A particle in a polyiamond of 35 triangles

·· ·· ▲A ·· ▲B ▼C ▲D ▼E ·· ··
·· ▲F ▼G ▲H ▼I ▲J ▼K ▲L ·· ··
▲M ▼N ▲O ▼P ▲Q ▼R ▲S ▼T ▲U ▼V
▼W ▲X ▼Y ▲Z ▼a ▲b ▼c ▲d ▼e ··
·· ·· ▲f ▼g ·· ▼h ▲i ·· ·· ··

These equilateral triangles of side 1 are joined along their common edges. Bound the lowest eigenvalue λ₁ of the continuum −∇² with hard walls. Where is the particle?

Bounds are rounded outwards (lower ones down, upper ones up), and the tabulated levels μ are rounded down. Gaps come from the printed bounds.

The area is 35√3/4, so Faber–Krahn gives λ₁ ≥ 1.198. Along the three lattice directions, chord lengths ℓ are at most (5, 5, 5) in Q and a; (5, 5, 4) in P and R; (5, 4, 4) in H, J and K. Each chord costs at least π²/ℓ², |∇ψ|² is 2/3 of the three squared derivatives' sum, and no triangle, listed or not, has a smaller Σ1/ℓ² than the first, so λ₁ ≥ (2π²/3)(1/25 + 1/25 + 1/25) ≥ 0.7895.

Crouzeix–Raviart functions are linear on each triangle and match only at edge midpoints. Their lowest level μ obeys μu = 16u − 4s, where s sums u over the other edges of an edge's two triangles. By Collatz–Wielandt, the largest s/u for any positive u on the 42 inner edges bounds μ from below:

edge | u | s | s/u ≤
AG | 22 | 28 + 52 = 80 | 3.637
BC | 16 | 40 + 18 = 58 | 3.625
BI | 40 | 16 + 64 + 67 = 147 | 3.675
CD | 18 | 16 + 15 + 35 = 66 | 3.667
DE | 15 | 18 + 35 = 53 | 3.534
DK | 35 | 18 + 15 + 59 + 35 = 127 | 3.629
FG | 28 | 22 + 28 + 52 = 102 | 3.643
FN | 28 | 28 + 24 + 50 = 102 | 3.643
GH | 52 | 22 + 28 + 64 + 76 = 190 | 3.654
HI | 64 | 40 + 52 + 76 + 67 = 235 | 3.672
HP | 76 | 52 + 64 + 74 + 89 = 279 | 3.672
IJ | 67 | 40 + 64 + 59 + 80 = 243 | 3.627
JK | 59 | 35 + 67 + 80 + 35 = 217 | 3.678
JR | 80 | 67 + 59 + 90 + 78 = 294 | 3.675
KL | 35 | 35 + 59 + 34 = 128 | 3.658
LT | 34 | 35 + 56 + 33 = 124 | 3.648
MN | 24 | 28 + 10 + 50 = 88 | 3.667
MW | 10 | 24 + 12 = 36 | 3.600
NO | 50 | 28 + 24 + 74 + 57 = 183 | 3.660
OP | 74 | 76 + 50 + 57 + 89 = 272 | 3.676
OY | 57 | 50 + 74 + 33 + 52 = 209 | 3.667
PQ | 89 | 76 + 74 + 90 + 84 = 324 | 3.641
QR | 90 | 80 + 89 + 84 + 78 = 331 | 3.678
Qa | 84 | 89 + 90 + 65 + 65 = 309 | 3.679
RS | 78 | 80 + 90 + 56 + 61 = 287 | 3.680
ST | 56 | 34 + 78 + 61 + 33 = 206 | 3.679
Sc | 61 | 78 + 56 + 54 + 36 = 224 | 3.673
TU | 33 | 34 + 56 + 14 + 17 = 121 | 3.667
UV | 14 | 33 + 17 = 50 | 3.572
Ue | 17 | 33 + 14 + 15 = 62 | 3.648
WX | 12 | 10 + 33 = 43 | 3.584
XY | 33 | 57 + 12 + 52 = 121 | 3.667
YZ | 52 | 57 + 33 + 65 + 35 = 190 | 3.654
Za | 65 | 84 + 52 + 35 + 65 = 236 | 3.631
Zg | 35 | 52 + 65 + 10 = 127 | 3.629
ab | 65 | 84 + 65 + 54 + 36 = 239 | 3.677
bc | 54 | 61 + 65 + 36 + 36 = 198 | 3.667
bh | 36 | 65 + 54 + 10 = 129 | 3.584
cd | 36 | 61 + 54 + 15 = 130 | 3.612
de | 15 | 17 + 36 = 53 | 3.534
fg | 10 | 35 | 3.500
hi | 10 | 36 | 3.600

So μ ≥ 16 − 4×287/78 = 50/39, from RS. Liu's bound 1/λ₁ ≤ 1/μ + (0.1893h)² allows for what such functions miss on triangles of side h. With h = 1 it gives λ₁ ≥ 1.225. From above, take a continuous piecewise linear ψ with these values on the lattice with h = 1/2, where dots lie on the wall:

             ·       ·   ·   ·   ·   ·
           ·   ·   ·   4   4   2   ·
         ·   3   ·   7   9   7   ·
       ·   5   9  12  14  13   7   ·
     ·   6  11  15  18  18  14   7   ·   ·   ·
   ·   5  10  15  18  19  17  12   6   2   ·
 ·   3   7  11  15  16  16  13   8   4   ·
   ·   3   5   8  10  10   9   6   3   ·
     ·   ·   ·   3   ·   4   ·   ·   ·
           ·   1   ·   ·   1   ·
         ·   ·   ·       ·   ·   ·

With Σψ² = 5287 and Σψψ′ = 14208 over neighbouring pairs, λ₁ ≤ 32(15861 − 14208)/(15861 + 14208) ≤ 1.760. On finer meshes, the same two methods give:

h | edges | μ | lower | upper | gap/upper | time
1/2 | 189 | 1.499 | 1.479 | 1.748 | 15% | 10 ms
1/4 | 798 | 1.561 | 1.555 | 1.658 | 6.2% | 20 ms
1/8 | 3276 | 1.587 | 1.585 | 1.627 | 2.6% | 50 ms
1/16 | 13272 | 1.5979 | 1.597 | 1.615 | 1.1% | 0.7 s (also bounding λ₂ to λ₅)

Given λ₂ ≥ 3.33 from the last mesh, Lehmann–Goerisch with 3069 quartic functions narrows this to 1.605805 ≤ λ₁ ≤ 1.605880.

From the largest down, the probabilities in the best trial state, and in brackets those of the Crouzeix–Raviart eigenvector at h = 1 (both uncertified), are Q 11.9% (11.2%), R 11.5% (10.1%), P 9.9% (9.3%), J 8.1% (7.0%), S 7.1% (6.4%), a 6.3% (7.4%), H 5.9% (6.1%), O 5.7% (5.4%), I 5.0% (4.9%), c 3.6% (3.8%), K 3.1% (2.8%), Y 3.1% (3.3%) and the other 23 together 18.8% (22.3%).